Ground state of a quantum graph with two independent loops and three Dirichlet ends

The wires are AB, AE, BC, BD, CD, CF, DE, FG, AO, EO, FO of length 1. On each, the Hamiltonian is −d²/dx². At an end marked O, ψ = 0. At the vertices A to G, ψ is continuous and its outgoing slopes add up to zero. Bound the lowest level λ₁.

Bounds are rounded outwards (lower ones down, upper ones up), and the tabulated energies are rounded up. Gaps come from the printed bounds.

The total length is 11, and cutting FG would isolate a part from O, so rearrangement onto an interval with one free end gives λ₁ ≥ π²/484 ≥ 0.0203.

The torsion function w solves −w″ = 1. Its vertex values, named after the vertices, obey Σ(own − neighbour's)/ℓ = Σℓ/2, summed over a vertex's wires, of lengths ℓ:

6A − 2B − 2E = 3
−2A + 6B − 2C − 2D = 3
−2B + 6C − 2D − 2F = 3
−2B − 2C + 6D − 2E = 3
−2A − 2D + 6E = 3
−2C + 6F − 2G = 3
−2F + 2G = 1

So (A, B, C, D, E, F, G) = (43, 65, 66, 65, 43, 47, 54)/14.

wire | ℓ | w, with x from the first end | maximum | ∫w | ∫w²
AB | 1 | 43/14 + 29x/14 − x²/2 | 65/14 at B | 3.9405 | 15.735
AE | 1 | 43/14 + x/2 − x²/2 | 3.196 at x = 1/2 | 3.1548 | 9.954
BC | 1 | 65/14 + 4x/7 − x²/2 | 4.806 at x = 4/7 | 100/21 | 22.678
BD | 1 | 65/14 + x/2 − x²/2 | 4.768 at x = 1/2 | 4.7262 | 22.338
CD | 1 | 33/7 + 3x/7 − x²/2 | 4.806 at x = 3/7 | 100/21 | 22.678
CF | 1 | 33/7 − 6x/7 − x²/2 | 33/7 at C | 173/42 | 17.121
DE | 1 | 65/14 − 15x/14 − x²/2 | 65/14 at D | 3.9405 | 15.735
FG | 1 | 47/14 + x − x²/2 | 27/7 at G | 155/42 | 13.642
AO | 1 | 43/14 − 18x/7 − x²/2 | 43/14 at A | 34/21 | 3.409
EO | 1 | 43/14 − 18x/7 − x²/2 | 43/14 at E | 34/21 | 3.409
FO | 1 | 47/14 − 20x/7 − x²/2 | 47/14 at F | 37/21 | 4.045

For a positive function, the least value of −w″/w is a lower bound (Barta), so λ₁ ≥ 1/max w ≥ 0.2080. As a trial state, w gives λ₁ ≤ ∫w/∫w² ≈ 38.095/150.74, at most 0.2528.

A bound on λ₂ comes from the trace of the Green function. Between vertices it is the inverse R of the conductance matrix, and 105R has the lower triangle

A: 59
B: 41 89
C: 30 60 90
D: 34 61 60 89
E: 31 34 30 41 59
F: 15 30 45 30 15 75
G: 15 30 45 30 15 75 180

Setting ψ = 0 at all vertices lowers no level, and reduces Σ1/λₙ by T = Σℓ(Rᵤᵤ + Rᵤᵥ + Rᵥᵥ)/3 = (189 + 149 + 239 + 239 + 239 + 210 + 189 + 330 + 59 + 59 + 75)/315 = 659/105. It leaves the lowest levels π² and π². So 1/λ₁ ≤ T + 1/π², or λ₁ ≥ 0.1568, and 1/λ₂ ≤ T + 2/π² − 1/0.2528, or λ₂ ≥ 0.396.

The energy of w is 38.095/150.74 ≈ 0.25272, and its variance is 11/150.74 − 0.25272² ≈ 0.00911. Temple's bound is 0.25272 − 0.00911/(0.396 − 0.25272), so λ₁ ≥ 0.1891, no better than Barta's 0.2080. Each further step solves −v″ = w and replaces w by v. The table gives its energy and variance, and Temple's bound both with λ₂ ≥ 0.396 and with λ₂ ≥ 0.851, which an exact count of levels proves.

step | upper | variance | lower, with 0.396 | with 0.851 | smaller gap/upper | time so far
1 | 0.25272 | 0.00911 | 0.1891 | 0.2374 | 6.1% | <1 ms
2 | 0.2504933 | 5.6×10⁻⁵ | 0.250108 | 0.250400 | 0.037% | 2 ms
3 | 0.2504596 | 1.05×10⁻⁶ | 0.2504523 | 0.2504578 | 0.00072% | 3 ms
4 | 0.250458803 | 2.84×10⁻⁸ | 0.250458607 | 0.250458755 | 1.9×10⁻⁵% | 4 ms